Bounds on Be₃¹⁰⁺ (equilateral triangle, R = 1.25 bohr) carried over from other molecules

Two electrons move in the continuum around fixed nuclei: Be(1), Be(2) and Be(3) form an equilateral triangle of side R, where R = 1.25. In atomic units Ĥ = h₁ + h₂ + 1/r₁₂, with h = −∇²/2 − 4/r_Be(1) − 4/r_Be(2) − 4/r_Be(3). Energies omit the nuclear repulsion, 3·16/1.25 = 38.4. The point group is D3h, with Be(1) at (0.72, 0, 0), Be(2) at (−0.36, 0.63, 0) and Be(3) at (−0.36, −0.63, 0). How well do certified results for other charges and sizes bound the energy E of its lowest singlet and triplet, with no new integral?

Bounds are rounded outwards (lower ones down, upper ones up), with L/κ and its weighted sum rounded down. Percentages come from the printed numbers.

Let another molecule have the certified lower bound L, and fit on some of these centres when enlarged κ times. Scaling gives κT − ΣZ/r + 1/r₁₂ ≥ L/κ with its charges Z, where T is the kinetic energy. Averaging over equivalent placings shares those charges out. From a library of solved molecules of comparable charge and size, a linear program picks some, with weights w that use no more repulsion than Ĥ has (Σw ≤ 1), and leave a share t = 1 − Σwκ ≥ 0 of T. If charges totalling z are still missing, they and tT are bounded like a hydrogenic atom, which costs z²/t for singlets and 5z²/(8t) for triplets. Then E is at least Σ wL/κ less that cost. Each row names a molecule, its charges and the centres that it is put on, and κ is the first two centres' distance here over that in the molecule (rounded up if irrational).

singlets of diatomics | L | κ | Z at Be(1) | L/κ | w
C₂¹⁰⁺ (6, 6) on Be(1), Be(2) | −44.857 | 1.25/1.25 = 1 | 4 | −44.857 | 1
weighted sum |  | 1 | 4 | −44.8570 | 1

No charge is missing, so E ≥ −44.8570.

singlets of up to three centres | L | κ | Z at Be(1) | L/κ | w
Li₃⁷⁺ (3, 3, 3) on Be(1), Be(2), Be(3) | −17.318 | 1.25/1.5 = 5/6 | 3 | −20.782 | 0.6
B₃¹³⁺ (5, 5, 5) on Be(1), Be(2), Be(3) | −46.156 | 1.25/1 = 1.25 | 5 | −36.925 | 0.2
C₃¹⁶⁺ (6, 6, 6) on Be(1), Be(2), Be(3) | −60.498 | 1.25/1 = 1.25 | 6 | −48.399 | 0.2
weighted sum |  | 1 | 4 | −29.5340 | 1

No charge is missing, so E ≥ −29.5340. From above, the library's best singlet trial function for this shape, that of B₃¹³⁺ (5, 5, 5) on Be(1), Be(2), Be(3), with κ = 1.25, has T ≤ 19.454, 1/r₁₂ ≤ 1.418 and Σ1/r ≥ 4.468 at Be(1)/Be(2)/Be(3), so E ≤ 19.454/1.25² + (1.418 − 12·4.468)/1.25 ≤ −29.307.

triplets of diatomics | L | κ | Z at Be(1) | L/κ | w
C₂¹⁰⁺ (6, 6) on Be(1), Be(2) | −44.837 | 1.25/1.25 = 1 | 4 | −44.837 | 1
weighted sum |  | 1 | 4 | −44.8370 | 1

No charge is missing, so E ≥ −44.8370.

triplets of up to three centres | L | κ | Z at Be(1) | L/κ | w
B₃¹³⁺ (5, 5, 5) on Be(1), Be(2), Be(3) | −44.750 | 1.25/1 = 1.25 | 5 | −35.800 | 0.8
weighted sum |  | 1 | 4 | −28.6400 | 0.8

No charge is missing, so E ≥ −28.6400. From above, the library's best triplet trial function for this shape, that of B₃¹³⁺ (5, 5, 5) on Be(1), Be(2), Be(3), with κ = 1.25, has T ≤ 24.158, 1/r₁₂ ≤ 1.075 and Σ1/r ≥ 4.665 at Be(1)/Be(2)/Be(3), so E ≤ 24.158/1.25² + (1.075 − 12·4.665)/1.25 ≤ −28.462.

Solving this system directly shows the losses. In brackets is each bound's distance from the direct upper bound, relative to the ionization energy (the ion's ground energy, from a separate trial function, less this level's upper bound: −15.273 + 29.316 = 14.043 for ¹A₁′, −15.273 + 28.468 = 13.195 for ³E′):

spin | direct enclosure | direct, without electron repulsion | carried lower bounds | carried upper bound
singlet | [−29.316638, −29.316536] | −30.558 (8.8%) | −44.8570 (111%), −29.5340 (1.5%) | −29.307 (0.068%)
triplet | [−28.468279, −28.468161] | −29.347 (6.7%) | −44.8370 (124%), −28.6400 (1.3%) | −28.462 (0.047%)

The carried bounds alone put the triplet at least 0.6670 above the singlet.